Weighted Anderson clusters for the spin-3/2 Heisenberg bond-alternating chain with biquadratic exchange

Each cell n ∈ ℤ has spins aₙ and bₙ of length 3/2 (ħ = 1), and

H = Σₙ [aₙ·bₙ − 2 bₙ·aₙ₊₁ − 0.1 (aₙ·bₙ)² + 0.2 (bₙ·aₙ₊₁)²].

Bound the ground-state energy per cell, e, by sharing each coupling among its copies in a finite cluster, equally and then optimally.

Gaps come from the printed, rounded bounds.

If the translates of K add up to H, then e is at least K's lowest level. All bounds are verified and rounded outwards. On the consecutive sites a₁, b₁, a₂, equal shares give

K = a₁·b₁ − 2 b₁·a₂ − (1/10) (a₁·b₁)² + (1/5) (b₁·a₂)².

For total spin 3/2, with a₁ + b₁ of length 0, 1, 2 or 3, the matrix is [[−135/32, −21√3/8, 3√5/10, 0], [−21√3/8, −831/800, −24√15/25, 3√21/50], [3√5/10, −24√15/25, 105/32, −87√35/200], [0, 3√21/50, −87√35/200, 7761/800]]. The sectors of K begin at −1.416 for total spin ½ (2 multiplets), −7.712 for 3/2 (4), −6.063 for 5/2 (3), −3.842 for 7/2 (2) and −1.74375 for 9/2 (1). So e ≥ −7.712.

On the consecutive sites a₁, b₁, a₂, b₂, a₃ (written a₁…a₃), equal shares give

K = (1/2) (a₁·b₁ + a₂·b₂) − b₁·a₂ − b₂·a₃ − (1/20) [(a₁·b₁)² + (a₂·b₂)²] + (1/10) [(b₁·a₂)² + (b₂·a₃)²].

The lowest sectors of K begin at −6.721 for total spin ½ (20 multiplets), −7.5181 for 3/2 (34), −6.977 for 5/2 (36) and −6.204 for 7/2 (30). So e ≥ −7.519.

The lowest multiplet has ⟨a₁·b₁⟩ = −3.33 and ⟨a₂·b₂⟩ = −3.08; ⟨b₁·a₂⟩ = 2.03 and ⟨b₂·a₃⟩ = 2.18; ⟨(a₁·b₁)²⟩ = 11.49 and ⟨(a₂·b₂)²⟩ = 10.19; ⟨(b₁·a₂)²⟩ = 4.78 and ⟨(b₂·a₃)²⟩ = 4.96. To first order, moving part of a positive coupling to a copy with a higher mean, or of a negative coupling to a copy with a lower mean, raises the level, though the joint optimum need not follow this for every copy. Optimizing and rounding gives

K = 0.3 a₁·b₁ + 0.7 a₂·b₂ − 1.3 b₁·a₂ − 0.7 b₂·a₃ − 0.05 (a₁·b₁)² − 0.05 (a₂·b₂)² + 0.15 (b₁·a₂)² + 0.05 (b₂·a₃)².

The lowest sectors of K begin at −6.857 for total spin ½, −7.4651 for 3/2, −6.932 for 5/2 and −6.177 for 7/2. So e ≥ −7.466. This cluster's −7.462 in the table below uses the shares before rounding.

Matrix-product states of bond dimension χ give e ≤ −6.993 (χ = 2), −7.213 (χ = 4), −7.250 (χ = 8), −7.263 (χ = 16), −7.265 (χ = 32) and −7.266 (χ = 48). For 6 of the 10 clusters tried, picked by their results, the table has the lower bound with equal shares, that level's total spin, and the bound with optimized shares. A gap is the distance to −7.266 as a fraction of that bound's depth below the infinite-temperature energy of 0.46875.

cluster | spins | states | equal shares | total spin | gap | optimized | gap | time
a₁b₁a₂ | 3 | 64 | −7.712 | 3/2 | 5.8% | −7.712 | 5.8% | 0.02 s
a₁…b₂ | 4 | 256 | −7.712 | 0 | 5.8% | −7.712 | 5.8% | 0.02 s
a₁…a₃ | 5 | 1024 | −7.519 | 3/2 | 3.3% | −7.462 | 2.5% | 0.1 s
a₁…b₃ | 6 | 4096 | −7.545 | 0 | 3.6% | −7.462 | 2.5% | 0.5 s
b₁…a₄ | 6 | 4096 | −7.411 | 3 | 1.9% | −7.383 | 1.5% | 0.4 s
a₁…a₄ | 7 | 16384 | −7.443 | 3/2 | 2.3% | −7.367 | 1.3% | 2 s

So −7.367 ≤ e ≤ −7.266. The lower bound comes from the row a₁…a₄, whose shares are listed below. The cluster a₁…b₃, which cuts b₀·a₁, (b₀·a₁)² on the left and b₃·a₄, (b₃·a₄)² on the right, leaves an optimized gap of 0.196, which is 1.7 times the 0.117 of b₁…a₄, which cuts a₁·b₁, (a₁·b₁)² on the left and a₄·b₄, (a₄·b₄)² on the right. On b₁…a₄ optimizing gains 0.028. With the rest kept equal, reweighting aₙ·bₙ alone recovers under 0.1% of the unrounded gain; bₙ·aₙ₊₁ alone, 99%; (aₙ·bₙ)² alone, under 0.1%; (bₙ·aₙ₊₁)² alone, 72% (separate gains need not add up).

On a₁…a₄, the rounded shares below, listed from left to right, prove e ≥ −7.367. At the optimum, some state of the lowest level gives all copies of a term one mean. The means are uncertified.

term | copies' means at equal shares | new shares | common mean at the optimum | trial state
aₙ·bₙ | −3.35, −3.08, −3.08 | 0.07, 0.5, 0.43 | −3.130 | −3.085
bₙ·aₙ₊₁ | 2.02, 2.07, 2.18 | −0.6, −1.02, −0.38 | 2.080 | 2.061
(aₙ·bₙ)² | 11.60, 10.21, 10.18 | −0.01, −0.05, −0.04 | 10.436 | 10.222
(bₙ·aₙ₊₁)² | 4.77, 4.82, 4.96 | 0.06, 0.11, 0.03 | 4.838 | 4.816

Periodic rings have the uncertified energies per cell −7.7116 for 2 cells (below [−7.367, −7.266]), −6.6161 for 3 (above) and −7.3624 for 4 (inside).

With coupling J on (bₙ·aₙ₊₁)², the cluster a₁…a₃ has these rounded best shares. The upper bounds use χ ≤ 16.

J | equal-share bound | shares of aₙ·bₙ | bₙ·aₙ₊₁ | (aₙ·bₙ)² | (bₙ·aₙ₊₁)² | e ≥ | e ≤
0.1 | −8.006 | 0.25, 0.75 | −1.3, −0.7 | −0.05, −0.05 | 0.1, 0 | −7.951 | −7.746
0.3 | −7.033 | 0.3, 0.7 | −1.3, −0.7 | −0.05, −0.05 | 0.2, 0.1 | −6.980 | −6.783
0.4 | −6.550 | 0.3, 0.7 | −1.3, −0.7 | −0.05, −0.05 | 0.25, 0.15 | −6.498 | −6.306
0.6 | −5.592 | 0.4, 0.6 | −1.3, −0.7 | 0, −0.1 | 0.4, 0.2 | −5.541 | −5.362